Bazley's bounds for two electrons on a sphere

Two electrons on the surface of a sphere in ℝ³ have H = −½(∇₁² + ∇₂²) + V, with V = 8/r along the chord r, for unit radius. For a radius of 8 bohr the energy is E/64 hartree. E is the third level of symmetry ³Pᵉ, whose states are functions of r times x₁y₂ − x₂y₁.

Bounds are rounded outwards (lower ones down, upper ones up). Gaps and other percentages come from the printed numbers.

Write the state as f(r) times the free state with orbital momenta 1 and 1. On f, H = 2 + K + V, and means ⟨…⟩ have the weight r³(4 − r²) on [0, 2]. Here Krᵏ = ¼k(k + 6) rᵏ − k(k + 2) rᵏ⁻², so Kr² = −8 + 4r² and Kr⁴ = −24r² + 10r⁴. ⟨Krᵏ⟩ = 0 and ⟨r⟩ = 48/35 give ⟨r²⟩ = 2, ⟨r³⟩ = 64/21, ⟨r⁴⟩ = 24/5, ⟨r⁵⟩ = 256/33, ⟨r⁶⟩ = 64/5, ⟨r⁷⟩ = 3072/143, ⟨r⁸⟩ = 256/7 and ⟨r⁹⟩ = 4096/65.

K has eigenfunctions f₀ = 1, f₁ = 1 − (1/2)r² and f₂ = 1 − (5/4)r² + (5/16)r⁴, at 0, 4 and 10, and ⟨f₁²⟩ = ⟨1 − r² + (1/4)r⁴⟩ = 1 − 2 + 6/5 = 1/5 and ⟨f₂²⟩ = ⟨1 − (5/2)r² + (35/16)r⁴ − (25/32)r⁶ + (25/256)r⁸⟩ = 1 − 5 + 21/2 − 10 + 25/7 = 1/14. If P projects on the first n, Schwarz's inequality gives Bazley's V ≥ P(PV⁻¹P)⁻¹P. K plus this smaller operator is an n × n matrix with all other levels untouched, so its levels are lower bounds. V⁻¹ = r/8 needs
⟨f₀|r|f₀⟩ = ⟨r⟩ = 48/35
⟨f₀|r|f₁⟩ = ⟨r − (1/2)r³⟩ = 48/35 − 32/21 = −16/105
⟨f₁|r|f₁⟩ = ⟨r − r³ + (1/4)r⁵⟩ = 48/35 − 64/21 + 64/33 = 304/1155
⟨f₀|r|f₂⟩ = ⟨r − (5/4)r³ + (5/16)r⁵⟩ = 48/35 − 80/21 + 80/33 = −16/1155
⟨f₁|r|f₂⟩ = ⟨r − (7/4)r³ + (15/16)r⁵ − (5/32)r⁷⟩ = 48/35 − 16/3 + 80/11 − 480/143 = −688/15015
⟨f₂|r|f₂⟩ = ⟨r − (5/2)r³ + (35/16)r⁵ − (25/32)r⁷ + (25/256)r⁹⟩ = 48/35 − 160/21 + 560/33 − 2400/143 + 80/13 = 464/5005.
Normalized, V⁻¹ ≈ [[0.1714, −0.04259, −0.006479], [−0.04259, 0.1645, −0.04792], [−0.006479, −0.04792, 0.1622]], which is inverted before rounding.
For n = 3, inverting and adding K gives [[6.329, 1.874, 0.806], [1.874, 11.206, 2.203], [0.806, 2.203, 16.847]], with third eigenvalue 17.774 < 18, so E − 2 ≥ 17.774.

Rayleigh–Ritz in the same functions gives upper bounds. Here are the bounds on E − 2, with gaps relative to V's shift of this level, about 7.86.
n | lower | upper | gap
3 | 17.774 | 19.827 | 26%
4 | 17.805 | 17.906 | 1.3%
8 | 17.8499 | 17.8591 | 0.12%
16 | 17.8559 | 17.8571 | 0.015%
32 | 17.85678 | 17.85692 | 0.0018%
The last step divides the gap by 0.015/0.0018 ≈ 8.3 ≈ 2^3.1, and 90% of the rest is the lower bound's, measured from the middle of the final enclosure. Even functions miss the cusp f′(0)/f(0) = 8/3. Inner projections and Rayleigh–Ritz on 8 powers of r, odd ones included (30 ms), give 17.85690582319 ≤ E − 2 ≤ 17.85690582321. Altogether 19.85690582319 ≤ E ≤ 19.85690582321.